Casimir inequalities for the spin-½ Heisenberg ladder with unequal diagonals

Each cell n ∈ ℤ has spins aₙ and bₙ of length ½ (ħ = 1), and

H = Σₙ [4 (aₙ·aₙ₊₁ + bₙ·bₙ₊₁) + 2 aₙ·bₙ + aₙ·bₙ₊₁ + 6 bₙ·aₙ₊₁].

Bound the ground-state energy per cell, e, in exact rationals by adding angular momenta.

Bounds and percentage ranges are rounded outwards (lower ends down, upper ends up). The gap and percentages come from the printed bounds.

Averaged over n, let x = ⟨aₙ·aₙ₊₁ + bₙ·bₙ₊₁⟩/2, y = ⟨aₙ·bₙ⟩, z = ⟨aₙ·bₙ₊₁⟩ and u = ⟨bₙ·aₙ₊₁⟩, so that e = 8x + 2y + z + 6u. A block here is two groups of spins, with one coupling inside each and one between them. The pairs in a group of total length A add up to [A(A + 1) − Σs(s + 1)]/2, and groups of lengths A ≥ B have a scalar product in [−B(A + 1), AB]. A block's lowest level, averaged over its images under the lattice's symmetries, is a linear inequality on the means, and a linear program combines these.

Single bonds give x ≥ −3/4, y ≥ −3/4, z ≥ −3/4 and u ≥ −3/4, so e ≥ −6 − 3/2 − 3/4 − 9/2 = −51/4 = −12.75.

Blocks of three spins:
- a₂·(a₁ + a₃) ≥ −½×(1 + 1), so x ≥ −1/2 (the last optimum had −3/4).
- (a₁ + b₁ + b₂)² ≥ 3/4 (spin ½ or more) puts its three pairs' sum at or above (3/4 − 3×3/4)/2, so x + y + z ≥ −3/4 (was −9/4).
- (a₁ + b₁ + a₂)² ≥ 3/4 (spin ½ or more) puts its three pairs' sum at or above (3/4 − 3×3/4)/2, so x + y + u ≥ −3/4 (was −9/4).
- a₂·(a₁ + b₁) ≥ −½×(1 + 1), so x + u ≥ −1 (was −3/2).
Then e = x + (x + y + z) + (x + y + u) + 5(x + u) ≥ −1/2 − 3/4 − 3/4 − 5 = −7. An optimal point is x = −1/2, y = 1/4, z = −1/2, u = −1/2.

Blocks of four spins:
- b₂·(a₁ + b₁ + a₃) ≥ −½×(3/2 + 1), so x + z + u ≥ −5/4 (was −3/2).
- a₂·(a₁ + b₁ + a₃) ≥ −½×(3/2 + 1), so 2x + u ≥ −5/4 (was −3/2).
Then e = 2(x + y + u) + (x + z + u) + (x + u) + 2(2x + u) ≥ −3/2 − 5/4 − 1 − 5/2 = −25/4 = −6.25. An optimal point is x = −1/4, y = 1/4, z = −1/4, u = −3/4. Such blocks of five or six gain nothing in x, y, z and u alone.

All two-group blocks of up to six among seven consecutive spins (ordered a₁, b₁, a₂, …), with 9 unknowns, stay at −25/4.

From above, take products of blocks in which two groups at full length are coupled to their least total spin. The projection theorem gives the moments, and a bond between blocks has their product. Periods of 1, 2, 3 and 4 cells were searched.
- Single spins, repeated every two cells: point a₁, b₁ up and a₂, b₂ down. Then x = −1/4, y = 1/4, z = −1/4 and u = −1/4, so e ≤ −13/4 = −3.25.
- Pairs, repeated every cell: couple b₁ with a₂ to a singlet, so that ⟨b₁·a₂⟩ = −3/4. Then x = 0, y = 0, z = 0 and u = −3/4, so e ≤ −9/2 = −4.5.
- Up to four spins, repeated every two cells: couple b₁ + a₃ (spin 1) with a₂ + b₂ (spin 1) to a singlet, so that, for example, ⟨b₁·a₂⟩ = −1/2. Then x = (2×0 − 2×1/2)/4 = −1/4, y = (0 + 1/4)/2 = 1/8, z = 0 and u = −1/2, so e ≤ −19/4 = −4.75.

Numerically, weighted clusters of 13 spins certify e ≥ −5.396 (9 s for the best cluster tried), and a matrix-product state of bond dimension 32 certifies e ≤ −5.377 (0.4 s). The gap between the rational bounds −25/4 and −19/4 is 1.50, about 28% of |e| ≈ 5.377. By the numerical bounds, the rational lower bound's own error is 56 to 59% of that gap.

The matrix-product state has x = −0.2724, y = 0.1944, z = −0.1122 and u = −0.5790 (uncertified). Its excess over −25/4 is the sum of each inequality's slack times its multiplier:

inequality | slack | multiplier | product
x + y + u ≥ −3/4 | 0.0930 | 2 | 0.1860
x + z + u ≥ −5/4 | 0.2864 | 1 | 0.2864
x + u ≥ −1 | 0.1486 | 1 | 0.1486
2x + u ≥ −5/4 | 0.1262 | 2 | 0.2524

These products, from the rounded means, add up to 0.8734.

With coupling J on the u bonds, e = 8x + 2y + z + Ju. Other blocks then matter too:
- a₂·(a₁ + b₂ + a₃) ≥ −½×(3/2 + 1), so 2x + y ≥ −5/4.
- With a₂ + b₂ of length 0 or 1, (a₂ + b₂)·(a₁ + b₁ + a₃ + b₃) + 3 a₂·b₂ is at least 0 − 9/4 = −9/4 or −3 + 3/4 = −9/4, so 4x + 3y + 2z + 2u ≥ −9/4.

J | optimal x, y, z, u | e ≥
0 to 1 | −1/2, −1/4, 0, 1/4 | −9/2 + (1/4)J
1 to 3/2 | −1/2, −1/4, 1/4, 0 | −17/4
3/2 to 17/4 | −1/2, 0, 1/8, −1/4 | −31/8 − (1/4)J
17/4 to 16 | −1/4, 1/4, −1/4, −3/4 | −7/4 − (3/4)J